Raising a lower bound with cutting planes, one fixed square at a time: 7 electrons in 6 orbitals of O=CH···F···OCHO with F 1.74 Å from C2 and 1.64 Å from O5

The reacting complex O=CH···F···OCHO, with F 1.74 Å from C2 and 1.64 Å from O5, in a straight line. Bond lengths in Å: O5–C6 1.32. We keep 7 electrons in 6 localized ROHF/6-31G orbitals of the doublet, and freeze the other 40. Filled in the mean field: 1 = σ(O5–C6), 2 = σ(F–C2), 3 = p(F). Half filled: 4 = p(O5). Empty: 5 = σ*(F–C2), 6 = σ*(O5–C6).

Let a_p and b_p remove an up and a down electron from orbital p, and E_pq = a_p†a_q + b_p†b_q. Then H = Σ h_pq E_pq + ½ Σ (pq|rs) (E_pq E_rs − δ_qr E_ps) is defined by these rounded integrals, with h_pq = h_qp and (pq|rs) = (qp|rs) = (rs|pq). Any others are set to zero. That can drop small repulsion integrals, apart from their mean field, which we add to h. With that and the rounding, this H is only a model of the active space. Energies are in millihartree.
h11 = −3701, h22 = −3582, h33 = −3737, h44 = −3067, h55 = −2291, h66 = −2174, h12 = 49, h13 = 24, h14 = 130, h16 = −358, h23 = −7, h24 = −102, h25 = −667, h34 = 10, h36 = −40, h45 = 286, h46 = −13, h56 = −17
(11|11) = 859, (11|22) = 279, (11|33) = 278, (11|44) = 619, (11|55) = 205, (11|66) = 715, (22|22) = 664, (22|33) = 670, (22|44) = 355, (22|55) = 529, (22|66) = 254, (33|33) = 892, (33|44) = 349, (33|55) = 484, (33|66) = 256, (44|44) = 697, (44|55) = 267, (44|66) = 533, (55|55) = 566, (55|66) = 191, (66|66) = 667
(14|14) = 55, (16|16) = 175, (23|23) = 34, (24|24) = 58, (25|25) = 157, (35|35) = 16, (45|45) = 42, (46|46) = 29
(11|16) = 94, (11|24) = 108, (11|25) = 29, (11|45) = −88, (22|14) = −26, (22|16) = 34, (22|24) = −71, (22|25) = 143, (22|36) = 11, (22|45) = −17, (33|14) = −26, (33|16) = 27, (33|24) = −70, (33|25) = 215, (33|34) = −12, (33|36) = 17, (33|45) = −43, (44|14) = −25, (44|16) = 158, (44|24) = 111, (44|25) = 41, (44|45) = −99, (44|46) = 22, (55|14) = −15, (55|16) = 20, (55|24) = −79, (55|45) = 43, (66|16) = 30, (66|24) = 88, (66|25) = 26, (66|45) = −73
(12|14) = 15, (14|16) = −13, (14|46) = 30, (16|24) = 37, (16|45) = −29, (16|46) = 19, (23|35) = 21, (24|25) = −10, (24|45) = −31, (25|45) = −50

E₀ is the lowest energy of this finite-basis H for 7 electrons with total spin 1/2. ⟨H⟩ is linear in the moments γ_pq = ⟨E_pq⟩ and Γ(pq|rs) = ⟨E_pq E_rs⟩ − δ_qr γ_ps, the spin-free one- and two-electron reduced density matrices (RDMs). As H is real, we can take the state to be real, with γ_pq = γ_qp and Γ(pq|rs) = Γ(rs|pq) = Γ(qp|sr). Minimizing ⟨H⟩ over all values of the moments that meet a chosen set of necessary conditions is a semidefinite program, and gives a lower bound (the variational 2-RDM method, or bootstrap).

Our operators are the excitations E_pq, the triplet excitations M_pq = √6 b_p†a_q, the singlet pairs S_pq = b_q a_p + b_p a_q, the triplet pairs T_pq = √6 a_q a_p, the hole pairs S† and T†, and c_p = √2 a_p and c†. The square roots only clear fractions. Averaging a state over all directions of its spin leaves γ and Γ unchanged, so we always do so, for trial states too. Then γ and Γ determine the averages of our operators' products. Normal ordering gives
⟨S_pq†S_rs⟩ = Γ(pr|qs) + Γ(ps|qr)

The N-representability conditions that we impose are:
- Sum rules, two for the number of electrons and one for the total spin: Σ γ_pp = 7, Σ_r Γ(pq|rr) = 6γ_pq and Σ Γ(pq|qp) = −12.
- Box bounds: 0 ≤ γ_pp ≤ 2, 0 ≤ Γ(pp|qq) ≤ 4, and any other γ is within ±1 and Γ within ±2.
- ⟨A†A⟩ ≥ 0 for each single operator A above.
- The square O†O has ⟨O†O⟩ ≥ 0 for every real combination O of the operators in a chosen basis, so that their moment matrix ⟨A†B⟩ is positive semidefinite. It has a block for each type of operator, and the constant 1 counts as type E. Complete blocks give the P (S, T), Q (S†, T†) and G (E, M) conditions.

This H is small enough to diagonalize, so we do that first. To make a trial state, we take the main kets of the exact lowest state, and optimize and round their amplitudes. This trial state, which we don't normalize, gives an upper bound. In its kets, pq creates the singlet pair a_p†b_q† + a_q†b_p†, pp creates a_p†b_p†, and a lone p creates a_p†.
ψ = 200|11 22 33 4⟩ − 27|11 33 55 4⟩ + 14|11 24 33 5⟩ − 14|22 33 66 4⟩ + 11|11 22 33 5⟩ − 11|11 33 55 2⟩ + 5|22 33 46 1⟩ + 3|16 22 33 5⟩ + 3|16 33 44 2⟩ + 2|16 22 33 4⟩ + 2|22 33 66 1⟩ + 2|33 55 66 4⟩ − |24 33 66 5⟩
Its energy is U ≈ −15361.263, and its correlation energy, counted from its first ket, is 42. The orbitals hold 1.99, 1.95, 2.00, 0.99, 0.05 and 0.01 electrons, each rounded separately. By the gap we mean U minus the lower bound, and by a gain or loss a rise or fall of the lower bound. We also solve with complete blocks beforehand, and use that bound and E₀ to judge our progress and decide when to stop.

We start with these operators in the basis:
Complete blocks: E, M, S†, T†
The bound is then −15371.28.

Instead of enlarging the basis, we now add cutting planes: single conditions ⟨O†O⟩ ≥ 0, in which O has up to 4 terms with fixed coefficients. The most violated cut on a few operators is the lowest eigenvector of their moment matrix at the minimizer. We also try 1 − θ times that matrix plus θ times the trial state's, which favours an O that nearly annihilates ψ. The eigenvectors are scaled and rounded to integers.

If the square averages to −v at the minimizer and to s in ψ, then moving the minimizer a fraction v/(v + s) of the way to ψ satisfies the cut. So its gain has the ceiling gap × v/(v + s). At each step we search all the operators, in the basis or not, for small sets that give a violated cut, and shortlist up to ten by cheap estimates that use ψ. We make their cuts for θ = 0, 0.5, 0.8 and 0.95, and discard any that the minimizer satisfies. We try the rest by solving again, and keep the best. Those that we show or work through are picked afterwards: the winner, and a random sample that favours cuts from the same set. Choices are made before rounding, and ties or very near ties are broken arbitrarily. Gains, losses and computed bounds follow from the rounded gaps, so a very small gain or loss shows as zero. Moments, matrix entries, weights and other diagnostics are each rounded from unrounded values, so they can disagree in the last digits, or show as zero when small. Numbers are computed in floating point unless they are called proved. Proved bounds are rounded outwards, and the windows between them come from the printed numbers, as do percentages. By the minimizer we mean the optimal moments, taken near their analytic centre if they aren't unique.

The dual solution is a certificate: it writes ⟨H⟩ as the bound plus nonnegative terms, such as weighted squares. A term's slack is its value in ψ, so the slacks add up to the gap and show where the bound, or ψ, falls short. In a tight certificate, an operator's square can therefore have a large weight only if the operator nearly annihilates ψ. A certificate's split into squares isn't unique, so squares that we quote in different places can come from different splits.

Step 1. The gap is 10.02. We try 13 cuts, and show 7.
Slack in each block or other part of the certificate, leaving out any that rounds to zero: E 5.8, M 2.8, S† 1.3, T† 0.1.
Terms with most slack, taking at most one from each block: the square of E45 − 0.91 E44 − 0.9 E11 + 1.94 + … with weight 82 has 3.0; the square of M25 − 0.14 M52 − 0.11 M16 + 0.09 M44 + … with weight 114 has 1.3; the square of S25† + 0.47 S44† + 0.46 S22† + 0.45 S33† + … with weight 79 has 0.9.
The minimizer has Γ(45|45) = −0.11 (0.00 in ψ; coefficient 42 in ⟨H⟩, counting every term with this moment). For A = S44 and B = S55,
⟨A†A⟩ = 2Γ(44|44) = 0
⟨A†B⟩ = 2Γ(45|45) = −0.217, ⟨B†B⟩ = 2Γ(55|55) = 0.075
In ψ, these entries are 0.0017; 0, 0.082.
θ | O | ⟨O†O⟩ | in ψ | ceiling | gain
0 | A + B | −0.36 | 0.084 | 8.1 | 1.15
0.5 | 2A + B | −0.79 | 0.089 | 9.0 | 1.35
0.95 | 6A + B | −2.5 | 0.14 | 9.5 | 0.97
0.5 | 2 S44 − S26 | −0.019 | 0.017 | 5.3 | 0.03
0.8 | 4 S44 − S45 | −0.12 | 0.050 | 7.1 | 0.09
0 | S44 + S56 | −0.026 | 0.0022 | 9.2 | 0.01
0.95 | 3 S44 + S66 | −0.58 | 0.035 | 9.4 | 0.59
We keep the square of 2 S44 + S55. Since S55 takes an electron from the nearly empty σ*(F–C2), it nearly annihilates ψ, and its square averages to only 0.082 there.

Step 2. The gap is 8.67. We try 8 cuts, and show 6.
The minimizer has Γ(46|46) = −0.05 (0.00 in ψ; coefficient 29 in ⟨H⟩). For A = S44 and B = S66,
⟨A†A⟩ = 2Γ(44|44) = 0.021
⟨A†B⟩ = 2Γ(46|46) = −0.106, ⟨B†B⟩ = 2Γ(66|66) = 0.03
In ψ, these entries are 0.0017; 0, 0.02.
θ | O | ⟨O†O⟩ | in ψ | ceiling | gain
0 | A + B | −0.16 | 0.022 | 7.6 | 0.47
0.8 | 2A + B | −0.31 | 0.027 | 8.0 | 0.43
0.95 | 3A + B | −0.42 | 0.035 | 8.0 | 0.34
0 | 4 S25 − 3 S45 | −0.041 | 0.12 | 2.21 | 0.00
0 | S44 − S45 | −0.0027 | 0.024 | 0.88 | 0.00
0 | 11 S44 + 5 S55 | −0.017 | 2.3 | 0.06 | 0.00
We keep the square of S44 + S66. Since S66 takes an electron from the nearly empty σ*(O5–C6), it nearly annihilates ψ, and its square averages to only 0.020 there.

Step 3. The gap is 8.20. We try 12 cuts, and show 7.
The minimizer has Γ(45|45) = −0.023 (0.000 in ψ; coefficient 42 in ⟨H⟩). For A = S55, B = S44, C = S22 and D = S24,
⟨A†A⟩ = 2Γ(55|55) = 0.1013
⟨A†B⟩ = 2Γ(45|45) = −0.0466, ⟨B†B⟩ = 2Γ(44|44) = 0.021
⟨A†C⟩ = 2Γ(25|25) = −0.55, ⟨B†C⟩ = 2Γ(24|24) = −0.004, ⟨C†C⟩ = 2Γ(22|22) = 3.84
⟨A†D⟩ = 2Γ(25|45) = 0.137, ⟨B†D⟩ = 2Γ(24|44) = 0.074, ⟨C†D⟩ = 2Γ(22|24) = 0.11, ⟨D†D⟩ = Γ(22|44) + Γ(24|42) = 0.99
In ψ, these entries are 0.08203; 0, 0.00173; −0.5214, 0, 3.878; 0.1057, 0.0001, 0.015, 0.986.
θ | O | ⟨O†O⟩ | in ψ | ceiling | gain
0 | 6A + 5B + C − D | −3.0 | 0.30 | 7.5 | 0.77
0.8 | 7A + 6B + C − D | −4.1 | 0.14 | 7.9 | 0.76
0.95 | 29A + 19B + 4C − 3D | −51 | 0.8 | 8.1 | 0.71
0.95 | 29 S44 + 7 S55 + S22 | −0.15 | 2.1 | 0.55 | 0.00
0.5 | 10 S44 + 4 S55 − S24 | −1.6 | 1.6 | 4.1 | 0.25
0 | 3 S25 − 2 S45 | −0.024 | 0.058 | 2.40 | 0.01
0 | S44 − S45 | −0.0023 | 0.024 | 0.72 | 0.01
We keep the square of 6 S55 + 5 S44 + S22 − S24. To see why S55 and S22 go together, note that S55|11 33 55 4⟩ = S22|11 22 33 4⟩. These kets have amplitudes −27 and 200 in ψ, so they cancel in S55 + 0.14 S22. Its square averages to 0.012 in ψ, against 0.082 for S55 alone.

Step 4. The gap is 7.43. We try 17 cuts, and show 6.
Slack by part: E 3.3, M 2.8, cuts 0.2, S† 0.9, T† 0.2.
Terms with most slack: the square of E11 + 0.91 E66 + 0.86 E44 − 1.91 + … with weight 101 has 1.6; the square of M25 − 0.35 M16 − 0.14 M52 + 0.1 M44 + … with weight 123 has 1.4; the square of S25† + 0.32 S22† + 0.3 S33† − 0.27 S24† + … with weight 178 has 0.43.
The minimizer has Γ(46|46) = −0.012 (0.000 in ψ; coefficient 29 in ⟨H⟩). For A = S66, B = S44 and C = S11,
⟨A†A⟩ = 2Γ(66|66) = 0.028
⟨A†B⟩ = 2Γ(46|46) = −0.023, ⟨B†B⟩ = 2Γ(44|44) = 0.018
⟨A†C⟩ = 2Γ(16|16) = −0.29, ⟨B†C⟩ = 2Γ(14|14) = −0.01, ⟨C†C⟩ = 2Γ(11|11) = 3.97
In ψ, these entries are 0.01979; 0, 0.0017; −0.2768, 0, 3.973.
θ | O | ⟨O†O⟩ | in ψ | ceiling | gain
0 | 11A + 9B + C | −2.3 | 0.42 | 6.3 | 0.12
0.5 | 12A + 9B + C | −2.6 | 0.32 | 6.6 | 0.12
0.8 | 13A + 9B + C | −2.9 | 0.26 | 6.8 | 0.13
0.95 | 14A + 7B + C | −2.4 | 0.18 | 6.9 | 0.12
0.5 | 12 S25 − 9 S45 − 5 S55 + S24 | −3.6 | 0.71 | 6.2 | 0.85
0.5 | 3 S25 − 2 S45 − S55 | −0.17 | 0.025 | 6.5 | 0.73
We keep the square of 12 S25 − 9 S45 − 5 S55 + S24. Note that S45|11 24 33 5⟩ = S24|11 22 33 4⟩. These kets have amplitudes 14 and 200 in ψ, so they cancel in S45 − 0.07 S24. Its square averages to 0.015 in ψ, against 0.022 for S45 alone.

With 4 cuts, the bound is −15367.84 and the gap is 6.58. We stop here, because the gap meets our target of 6.59. We did try 15 more cuts, which would have gained up to 0.13, but we leave them out. These are the cuts' weights in the final certificate, and what each is now worth:
step | gain when added | weight now | loss if removed now
1 | 1.35 | 0 | 0.00
2 | 0.47 | 4.6 | 0.51
3 | 0.77 | 0.26 | 0.61
4 | 0.85 | 0.44 | 0.85
Putting the cuts' terms into the basis instead (7 more operators), so that the solver can choose the coefficients, leaves a gap of 6.00.

For comparison, we can always take the most violated cut that we find, with θ = 0. To offset the factors √6, we divide the violations in blocks M, T and T† by 3 before comparing them. That gives these cuts and gaps: S44 + S55 → 8.87; S44 + S66 → 8.40; 6 S44 + 6 S55 + S22 − S24 → 7.46; 6 S45 − 4 S25 + 3 S55 − S24 → 6.98. After as many cuts, the search above had 6.58.

Completing every block, which gives all of P, Q and G, would leave a gap of 5.82. Adding the T1 and T2 conditions as well, ⟨O†O + OO†⟩ ≥ 0 for every cubic O, would leave 1.125.

The sum-of-squares certificate for the conditions that we chose, rounded to rational numbers and verified in exact arithmetic, proves E₀ ≥ −15367.85.

With the trial state, we have proved −15367.85 ≤ E₀ ≤ −15361.26, a window of 6.59, or 16% of ψ's correlation energy. Our earlier diagonalization gave E₀ ≈ −15361.99, so the lower bound is off by 5.86 and the upper by 0.73.